Limits on short-range order in an alloy on the compressed body-centred tetragonal lattice

The infinite compressed body-centred tetragonal lattice consists of the integer points (x, y, z) with all three coordinates even or all odd, with metric R² = 2x² + 2y² + z². A fraction θ of the sites hold solute atoms (n = 1), and the rest host atoms (n = 0). Each symmetry class of pairs has a mean P = ⟨nᵢnⱼ⟩ and a Warren–Cowley parameter α = (P − θ²)/(θ − θ²).

class | R² | example | pairs per site
1 | 4 | (0,0,0) to (0,0,2) | 1
2 | 5 | (0,0,0) to (1,1,1) | 4
4 | 12 | (0,0,0) to (2,0,2) | 4

Bound α₄ from both sides, over all arrangements with (θ, α₁, α₂) = (1/2, 0.2, −0.6), (1/4, 0.1, 0.4), (1/6, 0.05, −0.2), (2/5, −0.5, −0.3) or (2/5, 0.3, −0.35).

An inequality that holds in every state of a small cluster can be averaged over all the cluster's symmetry images. That makes it a linear constraint on the moments (θ, P₁, P₂, P₄) in any configuration, periodic or not. Below, a, b, c, … are the values on a cluster's sites, in order, and brackets give the classes of their pairs. Coexisting domains of periodic structures attain any weighted mean of their moments.

For (1/2, 0.2, −0.6), P = (1 + α)/4.
Trivially P₁ ≥ 0, so α₁ ≥ −1. Let I be solute atoms only where x − z ≡ 0 mod 4 (2-site cell, space group C2/m), with moments (1/2, 0, 1/4, 1/4). Pure I attains it.
On the pair a (0,0,0), b (0,0,2) [in class 1], L₁ = ⟨b(1−a)⟩ = θ − P₁ ≥ 0.
P₁ = θ − L₁ ≤ 1/2, so α₁ ≤ 1. Let II be the pure host, with moments (0, 0, 0, 0). Let III be the pure solute, with moments (1, 1, 1, 1). The mixture (1/2) II + (1/2) III attains it.

Now fix α₁ = 0.2, so that P₁ = 3/10.
On the triangle a (0,0,0), b (1,1,1), c (0,0,2) [ac in class 1; ab, bc in 2], the integer N = a+b+c has ⟨N⟩ = 3θ and ⟨N²⟩ = 3θ + 2P₁ + 4P₂, so (N−1)(N−2) ≥ 0 gives L₂ = 1 − 3θ + P₁ + 2P₂ ≥ 0.
P₂ = (3θ + L₂ − 1 − P₁)/2 ≥ 1/10, so α₂ ≥ −3/5. Let IV be solute atoms only where x ≡ 0 mod 2 (2-site cell, space group P4/mmm), with moments (1/2, 1/2, 0, 1/2). The mixture (2/5) I + (3/5) IV attains it.
On the sites of L₂, (a−b+c)(a−b+c−1) ≥ 0 gives L₃ = θ + P₁ − 2P₂ ≥ 0.
P₂ = (θ + P₁ − L₃)/2 ≤ 2/5, so α₂ ≤ 3/5. The mixture (3/10) II + (2/5) I + (3/10) III attains it.

Now fix α₂ = −0.6, so that P₁ = 3/10 and P₂ = 1/10.
On (0,0,0), (1,1,1), (2,0,2) [ab, bc in 2; ac in 4], (a+b+c−1)(a+b+c−2) ≥ 0 gives L₄ = 1 − 3θ + 2P₂ + P₄ ≥ 0.
P₄ = 3θ + L₄ − 1 − 2P₂ ≥ 3/10, so α₄ ≥ 1/5. Let V be solute atoms only where z ≡ 0, 1 mod 4 (4-site cell, space group P4/nmm), with moments (1/2, 0, 1/4, 0). The mixture (2/5) V + (3/5) IV attains it.
On (0,0,0), (2,0,2) [in class 4], L₅ = ⟨b(1−a)⟩ = θ − P₄ ≥ 0.
P₄ = θ − L₅ ≤ 1/2, so α₄ ≤ 1. Let VI be solute atoms only where x + y + z ≡ 0, 1 mod 4 (4-site cell, space group I4₁/amd), with moments (1/2, 0, 1/4, 1/2). The mixture (2/5) VI + (3/5) IV attains it. These bounds on α₄ span 40% of a lone pair's range, −1 to 1. They rule out α₄ = 0.

For (1/4, 0.1, 0.4), P = (1 + 3α)/16, so P₁ = 13/160 and P₂ = 11/80.
On the sites of L₄, (a−b+c)(a−b+c−1) ≥ 0 gives L₆ = θ − 2P₂ + P₄ ≥ 0.
P₄ = 2P₂ + L₆ − θ ≥ 1/40, so α₄ ≥ −1/5. Let VII be solute atoms only where x − y ≡ 0 mod 4 (2-site cell, space group Cmmm), with moments (1/2, 1/2, 1/4, 0). The mixture (21/40) II + (27/80) V + (9/80) VII + (1/40) III attains it.
P₄ = θ − L₅ ≤ 1/4, so α₄ ≤ 1. The mixture (177/320) II + (27/80) VI + (9/160) IV + (17/320) III attains it. These bounds on α₄ span 90% of a lone pair's range, −1/3 to 1.

For (1/6, 0.05, −0.2), P = (1 + 5α)/36, so P₁ = 5/144 and P₂ = 0.
Trivially P₄ ≥ 0, so α₄ ≥ −1/5. Let VIII be solute atoms only at (0,0,0), with periods (0,0,2), (2,2,0), (2,−2,0) (4-site cell, space group P4/mmm), with moments (1/4, 1/4, 0, 0). Let IX be solute atoms only where z ≡ 0 mod 3 (3-site cell, space group I4/mmm), with moments (1/3, 0, 0, 0). The mixture (67/144) II + (5/36) VIII + (19/48) IX attains it.
P₄ = θ − L₅ ≤ 1/6, so α₄ ≤ 1. Let X be solute atoms only where x + y + z ≡ 0 mod 4 (4-site cell, space group I4/mmm), with moments (1/4, 0, 0, 1/4). The mixture (29/72) II + (19/36) X + (5/72) IV attains it. These bounds on α₄ span 100% of a lone pair's range, −1/5 to 1.

For (2/5, −0.5, −0.3), P = (4 + 6α)/25, so P₁ = 1/25 and P₂ = 11/125.
P₄ = 3θ + L₄ − 1 − 2P₂ ≥ 3/125, so α₄ ≥ −17/30. The mixture (3/5) IX + (8/25) V + (6/125) IV + (4/125) VII attains it.
On a (0,0,0), b (2,0,0), c (1,−1,1), d (1,1,1), e (0,0,2), add these lines, whose means follow the arrows:
  b − (a + c + d + e) → −3θ
  2ae → 2P₁
  ac + ad + ce + de → 4P₂
  −be → −P₄
  cd − ab → 0, in a further class 3, with R² = 8
Over 2⁵ states the least sum is −1, so L₇ = 1 − 3θ + 2P₁ + 4P₂ − P₄ ≥ 0.
P₄ = 1 − 3θ + 2P₁ + 4P₂ − L₇ ≤ 29/125, so α₄ ≤ 3/10. The mixture (8/125) X + (63/125) IX + (44/125) VI + (2/25) IV attains it. These bounds on α₄ span 52% of a lone pair's range, −2/3 to 1.

For (2/5, 0.3, −0.35), P = (4 + 6α)/25, so P₁ = 29/125 and P₂ = 19/250.
On the sites of L₇, add:
  a − (b + c + d + e) → −3θ
  −ae → −P₁
  bc + bd + ce + de → 4P₂
  2be → 2P₄
  cd − ab → 0, in class 3
Over 2⁵ states the least sum is −1, so L₈ = 1 − 3θ − P₁ + 4P₂ + 2P₄ ≥ 0.
P₄ = (3θ + P₁ + L₈ − 1 − 4P₂)/2 ≥ 8/125, so α₄ ≥ −2/5. The mixture (8/125) VIII + (63/125) IX + (16/125) IV + (38/125) VII attains it.
P₄ = θ − L₅ ≤ 2/5, so α₄ ≤ 1. The mixture (21/125) II + (8/125) X + (38/125) VI + (58/125) IV attains it. These bounds on α₄ span 84% of a lone pair's range, −2/3 to 1.

The searches whose results were kept took 0.07 s, with candidate clusters and inequalities already listed.